Is the ground state in a magnetic field rotationally symmetric?

(a) A particle in the plane has H = −∇² − BL + B²r²/4 + v, with L its angular momentum, B = 2 and v = 2r⁶ − 2r². Let E(m) be its lowest energy with L = m. Without a field the ground state has m = 0. Prove or refute that it still has.
(b) As in (a), with B = 4.
(c) As in (a), with B = 10.

Bounds are rounded outwards (lower ones down, upper ones up). Differences and percentages come from the rounded numbers as printed.

(a) For ψ = rᵐe^(imθ)f(r) with m ≥ 0, f is a radial function in 2m + 2 dimensions with V = v + B²r²/4 − mB, and E(−m) = E(m) + 2mB.

For m = 0, V = 2r⁶ − r². The state ψ = e^(−ar²/2) has ⟨rⁿ⁺²⟩/⟨rⁿ⟩ = (n + 2)/(2a), and kinetic energy a. So ⟨H⟩ = a + 12/a³ − 1/a, which has a minimum near a = 2.35, and a = 2 gives E(0) ≤ 2 + 3/2 − 1/2 = 3.

For m = 1, V = 2r⁶ − r² − 2. For real W(r), integrating ‖f′ + Wf‖² by parts gives H = A†A + U, with A = d/dr + W and U = V + div W − W², where div W = W′ + 3W/r (it is enough to treat f that vanish near r = 0). As A†A ≥ 0, E(1) ≥ inf U, and a number lies under U if the difference can be written with no negative term. With W = br³ + ar, U = (2 − b²)r⁶ − 2abr⁴ + (−a² + 6b − 1)r² + 4a − 2, and inf U is largest near a = 1.62 and b = 0.874. For W = 4r³/5 + 8r/5,
  div W = 24r²/5 + 32/5 and W² = 16r⁶/25 + 64r⁴/25 + 64r²/25
  U = 34r⁶/25 − 64r⁴/25 + 31r²/25 + 22/5
  U − 22/5 = 34r⁶/25 − 64r⁴/25 + 31r²/25 = (34/25)r²(r² − 16/17)² + 3r²/85 ≥ 0
so E(1) ≥ 22/5 = 4.4.

With the same W, each further unit of m adds 2W/r − B = 8r²/5 + 6/5 to U. So the bound holds for every m ≥ 1, and the claim is true here.

Uncertified, the levels for m = 0 to 2 are 2.639, 4.740 and 7.899. The proved E(1) − E(0) ≥ 4.4 − 3 = 1.4 is 67% of the numerical difference.

(b) For m = 0, V = 2r⁶ + 2r². The state ψ = e^(−ar²/2) has ⟨rⁿ⁺²⟩/⟨rⁿ⟩ = (n + 2)/(2a), and kinetic energy a. So ⟨H⟩ = a + 12/a³ + 2/a, which has a minimum near a = 2.66, and a = 3 gives E(0) ≤ 3 + 4/9 + 2/3 = 37/9 < 4.12.

For m = 1, V = 2r⁶ + 2r² − 4. With W = br² + a, U = 2r⁶ − b²r⁴ + (2 − 2ab)r² + 5br − a² − 4 + 3a/r, and inf U is largest near a = 0.694 and b = 2.21. For W = 11r²/5 + 7/10,
  div W = 11r + 21/(10r) and W² = 121r⁴/25 + 77r²/25 + 49/100
  U = 2r⁶ − 121r⁴/25 − 27r²/25 + 11r − 449/100 + 21/(10r)
  r(U − 55/12) = 2r⁷ − 121r⁵/25 − 27r³/25 + 11r² − 1361r/150 + 21/10 = (r − 1/2)²[(r − 11/10)²(2r³ + 32r²/5 + 208r/25 + 143/25) + (r − 4/5)² + 159r/5000 + 319/5000] + (1/4)(r − 41/48)² + 523/46080 ≥ 0
so E(1) ≥ 55/12 > 4.58.

With the same W, each further unit of m adds 2W/r − B = 22r/5 − 4 + 7/(5r) to U, and 22r²/5 − 4r + 7/5 = (22/5)(r − 5/11)² + 27/55 ≥ 0. So the bound holds for every m ≥ 1, and the claim is true here.

Uncertified, the levels for m = 0 to 2 are 3.951, 4.906 and 6.730. The proved E(1) − E(0) ≥ 4.58 − 4.12 = 0.46 is 48% of the numerical difference.

(c) For m = 1, V = 2r⁶ + 23r² − 10. The state f = e^(−ar²/2) has ⟨rⁿ⁺²⟩/⟨rⁿ⟩ = (n + 4)/(2a), and kinetic energy 2a. So ⟨H⟩ = 2a + 48/a³ + 46/a − 10, which has a minimum near a = 5.08, and a = 5 gives E(1) ≤ 10 + 48/125 + 46/5 − 10 = 1198/125 = 9.584.

For m = 0, V = 2r⁶ + 23r². For real W(r), integrating ‖ψ′ + Wψ‖² by parts gives H = A†A + U, with A = d/dr + W and U = V + div W − W², where div W = W′ + W/r (it is enough to treat ψ that vanish near r = 0). As A†A ≥ 0, E(0) ≥ inf U, and a number lies under U if the difference can be written with no negative term. With W = ar, U = 2r⁶ + (23 − a²)r² + 2a, and inf U is largest near a = 4.82. For W = 29r/6,
  div W = 29/3 and W² = 841r²/36
  U = 2r⁶ − 13r²/36 + 29/3
  U − 461/48 = 2r⁶ − 13r²/36 + 1/16 = (r² − 1/4)²(2r² + 1) + r²/72 ≥ 0
so E(0) ≥ 461/48 > 9.604.

So the claim is false. Uncertified, the levels for m = 0 to 3 are 9.6933, 9.5724, 9.7002 and 10.1204. The proved E(0) − E(1) ≥ 9.604 − 9.584 = 0.02 is 17% of the numerical difference.